Delsarte–Yudin bounds for 34 axes on ℝP³ with the image-screened repulsion 1/r − 1/√(r² + 0.09)

N = 34 undirected axes in ℝ⁴ act as classical particles. Two at an angle θ have the distance r = sin θ. (As unit quaternions they are orientations of a rigid body, and θ is half the rotation angle.) The energy E sums 1/r − 1/√(r² + 0.09) over all 561 pairs, and E₀ is its minimum.

Bounds are rounded outwards (lower ones down, upper ones up). Gaps come from the printed bounds, and shares of the gap are rounded so that they add up.

Write 1/r − 1/√(r² + 0.09) as f(t), with t = cos²θ. The zonal polynomials of ℝP³ are P₁ = (4t − 1)/3, P₂ = (16t² − 12t + 1)/5, P₃ = (64t³ − 80t² + 24t − 1)/7, P₄ = (256t⁴ − 448t³ + 240t² − 40t + 1)/9, … By the addition theorem, each structure factor S_k = 1 + (1/17) Σ_pairs P_k(t) is a sum of squares. For h = Σ c_k P_k,
E = 578 c₀ − 17 h(1) + Σ_pairs (f − h) + 17 Σ_(k≥1) c_k S_k,
so E₀ ≥ 578 c₀ − 17 h(1) if h ≤ f and c₁, c₂, … ≥ 0.

Where should h touch f? The uniform moments are ⟨t^j⟩ = 1/4, 1/8, 5/64, 7/128, … If S₁ to S_m vanished, a particle's 33 partners would have Σ t^j = 34⟨t^j⟩ − 1 = 15/2, 13/4, 53/32, 55/64, … up to j = m. Rule m, the Gauss or Radau quadrature for these sums, puts w partners at each root t of a polynomial. As f's derivatives are nonnegative, its Hermite interpolant there is an h ≤ f. Each has c_k ≥ 0, and proves E₀ ≥ 17 Σ w f. The last column is the rule's own 1 + Σ w P_(m+1)(t), which no real configuration can make negative. All entries are calculated from the unrounded t and w.
m | polynomial | t (w) | f(t) | lower bound | S_(m+1)
1 | 22t − 5 | 5/22 (33) | 0.06097 | 34.20 | −4.9
2 | t(30t − 13) | 0 (15.69), 13/30 (17.31) | 0.04217, 0.09439 | 39.02 | −2.3
3 | 192t² − 114t + 7 | 0.070 (21.55), 0.524 (11.45) | 0.04677, 0.1203 | 40.547 | 0.16
At m = 4 the rule needs w = −5.7 at t = 0. Rule 3 has S₅ = 4.3, S₆ = −1.2, S₇ = 0.96, S₈ = 1.1, S₉ = 1.4.

For an explicit h of degree 3, round the nodes to 0.05, 0.05, 0.5, 0.5 (doubled where h is tangent). Calculated unrounded and shown to 6 decimals, f's divided differences are
order 0: 0.045398, 0.045398, 0.112324, 0.112324
order 1: 0.068556, 0.148726, 0.310918
order 2: 0.178157, 0.360426
order 3: 0.405042
h = 0.045398 + 0.068556(t − 0.05) + 0.178157(t − 0.05)² + 0.405042(t − 0.05)²(t − 0.5)
= 0.041909 + 0.072005t − 0.064868t² + 0.405042t³
= 0.083445 + 0.188392 P₁ + 0.137948 P₂ + 0.044301 P₃.
Here f − h = (t − 0.05)²(t − 0.5)² f⁽⁴⁾(ξ)/24 ≥ 0, h(1) = 0.45409 and E₀ ≥ 40.51.

Rule 3 violates S₆ ≥ 0. Linear programs go further, with h ≤ f proved in interval arithmetic.
degree | k > 3 held at S_k ≈ 0 | nearest shells t (w) with w ≥ 0.01, uncertified | lower bound | next S_k ≤ −0.002 (k ≤ 16) | seconds
6 | 6 | 0 (4.29), 0.094 (17.74), 0.531 (10.97) | 40.615 | S₇ = −0.27 | 0.07
7 | 6, 7 | 0.024 (8.81), 0.114 (13.36), 0.533 (10.83) | 40.630 | – | 0.08

The best of 1000 numerical descents has, numerically, 34 inequivalent sites, with t from 1×10⁻⁵ to 0.627. Its verified energy gives 40.630 ≤ E₀ ≤ 40.850. Random positions average 65.63, so the correlation energy (the amount that the upper bound saves) is 24.78. Relative to the correlation energy, the gap is 27% at degree 1, 7.4% at 2, 1.2% at 3, 0.95% at 6 and 0.89% at 7.

Of the remaining gap of 0.220, Σ (f − h) supplies 50.5% (all shares are uncertified, and from unrounded values). Here the trial's pairs are assigned to the relaxed optimum's nearest shell in t:
r | partners, relaxed | partners, trial | share of gap
0.684 | 10.8 | 10.65 | 43.8%
0.941 | 13.4 | 11.71 | 6.4%
0.988 | 8.81 | 10.65 | 0.3%
The S_k supply 49.5%. Forbidding P_k at degree 7 adds the last column to the relative gap. A 0 means zero within the solvers' tolerance.
k | c_k | relaxed S_k | trial S_k | share of gap | loss
1 | 0.193 | 0 | 0.0012 | 1.8% | 63%
2 | 0.145 | 0 | 0.0035 | 3.9% | 23%
3 | 0.0496 | 0 | 0.018 | 6.8% | 6.3%
4 | 0 | 0.41 | 0.74 | 0% | 0
5 | 0 | 3.5 | 2.7 | 0% | 0
6 | 0.00711 | 0 | 0.47 | 25.9% | 0.33%
7 | 0.00358 | 0 | 0.40 | 11.1% | 0.059%

No slack term can exceed the gap, so a ground state has every r ≥ 0.38 (by interval bounds on the last f − h; the trial's least is 0.611) and S₁ ≤ 0.220/(17c₁) ≤ 0.068.